Certifying the spin gap of phthalimide in the Hubbard model

The molecule is C₈H₅NO₂, with the SMILES O=C1NC(=O)c2ccccc21. Its 11 heavy atoms, numbered in that order, have one π orbital each, and the 12 bonds are 1–2–3–4–5, 6–7–8–9–10–11, 2–11, 4–6 and 6–11. The Hamiltonian is H = −t Σ hᵢⱼ + Σ εᵢnᵢ + U Σ nᵢ↑nᵢ↓, where hᵢⱼ = Σσ (c†ᵢσ cⱼσ + h.c.) hops along a bond. Here t = 1 and U = 3, so energies are in units of t. The site energy εᵢ is −1 on oxygens 1 and 5, −3 on nitrogen 3, and 0 elsewhere.

For 12 π electrons in this finite lattice model, E(S) is the lowest energy with total spin S. Which spin lies lowest, and by how much?

Bounds are rounded outwards (lower ones down, upper ones up). Gaps and percentages come from the rounded numbers.

The Hückel levels are −3.690, −2.112, −1.775, −1.455, −1 (twice), 0.186, 0.771, 1.360, 1.487 and 2.228, so 12 free electrons close a shell below a gap of 1.186. The table has the first four of the six possible spins.

S | multiplets | free electrons | E(S) ≤ (Lanczos vector)
0 | 60,984 | −22.06 | −12.976
1 | 98,010 | −20.88 | −12.353
2 | 45,375 | −19.11 | −11.365
3 | 8,470 | −16.29 | −9.828

The trial states suggest Δ = E(1) − E(0) ≈ 0.623, but a positive lower bound on Δ needs a lower bound on E(1) above −12.976. We minimize ⟨H⟩ over moments for which ⟨A†B⟩ is a positive semidefinite matrix, and verify the dual solution in interval arithmetic. The sector enters as ⟨A†Z⟩ = 0 for Z = Σnᵢ − 12 and the total Sᶻ − S and S⁺, which annihilate a multiplet's top state. Moments are averaged over the symmetry (1↔5, 2↔4, 6↔11, 7↔10, 8↔9). Rung 0 draws A and B from 1, cᵢσ, nᵢ, nᵢ↑nᵢ↓, cᵢ↑cᵢ↓ and the spins Sᵢ, and each later rung adds a family, all together with adjoints, spin-rotated images and i ↔ j.

rung | added | moments | seconds | E(0) ≥ | E(1) ≥ | Δ ≥ | Δ ≤
0 | – | 217 and 393 | 0.5 | −18.518 | −17.542 | −4.566 | 6.165
1 | nᵢ↓cᵢ↑ on the 11 atoms | 302 and 563 | 0.6 | −13.584 | −13.137 | −0.161 | 1.231
2 | Sᶻᵢcⱼ↑ + S⁻ᵢcⱼ↓ on the 12 bonds | 647 and 1278 | 3.7 | −13.248 | −12.721 | 0.255 | 0.895
3 | Sᶻᵢcₖ↑ + S⁻ᵢcₖ↓ on the 17 pairs i, k two bonds apart | 1497 and 3160 | 30 | −13.150 | −12.629 | 0.347 | 0.797
4 | c†ᵢσ cⱼσ′ and cᵢσ cⱼσ′ on the 12 bonds | 1839 and 4063 | 52 | −13.146 | −12.620 | 0.356 | 0.793

Rung 2 is the first to prove Δ > 0, and the last bracket is 70% as wide as the expected gap. For the other spins, rung 1 without the condition on S⁺ gives E(S) ≥ −12.078 for all S ≥ 2. So the ground state is a singlet, and these bounds put every other spin at least 0.356 higher. The differences of each rung's two lower bounds, 0.447, 0.527, 0.521 and 0.526 from rung 1 on, are only estimates. At rung 2, a rotation-invariant mixture with only ⟨S²⟩ ≥ 2 has 647 moments and gives E(1) ≥ −13.255, a loss of 0.534. Keeping Sᶻ = 1 but dropping the condition on S⁺ gives −12.724, a loss of 0.003.

Some uncertified moments at rung 4, beside the symmetry-averaged trial states', are:

moment | S = 0, optimum | S = 0, trial | S = 1, optimum | S = 1, trial
⟨Sᶻ₁⟩ | 0.000 | 0.000 | 0.273 | 0.319
⟨Sᶻ₂⟩ | 0.000 | 0.000 | 0.041 | 0.036
⟨Sᶻ₃⟩ | 0.000 | 0.000 | 0.015 | 0.010
⟨Sᶻ₆⟩ | 0.000 | 0.000 | 0.074 | 0.081
⟨Sᶻ₇⟩ | 0.000 | 0.000 | 0.045 | 0.010
⟨Sᶻ₈⟩ | 0.000 | 0.000 | 0.059 | 0.049
⟨h₁₂⟩ | 1.406 | 1.449 | 1.016 | 0.946
⟨h₂₃⟩ | 0.708 | 0.694 | 0.759 | 0.761
⟨h₂,₁₁⟩ | 0.760 | 0.710 | 0.979 | 1.028
⟨h₆₇⟩ | 1.096 | 1.105 | 0.977 | 0.935
⟨h₆,₁₁⟩ | 1.028 | 1.058 | 0.842 | 0.829
⟨h₇₈⟩ | 1.183 | 1.190 | 1.183 | 1.264
⟨h₈₉⟩ | 1.131 | 1.147 | 1.022 | 0.966
electrons per orbital at −1.455 | 1.863 | 1.870 | 1.667 | 1.642
electrons per orbital at −1.000 | 1.789 | 1.808 | 1.562 | 1.541
electrons per orbital at 0.186 | 0.332 | 0.286 | 0.871 | 0.988
electrons per orbital at 0.771 | 0.185 | 0.176 | 0.272 | 0.229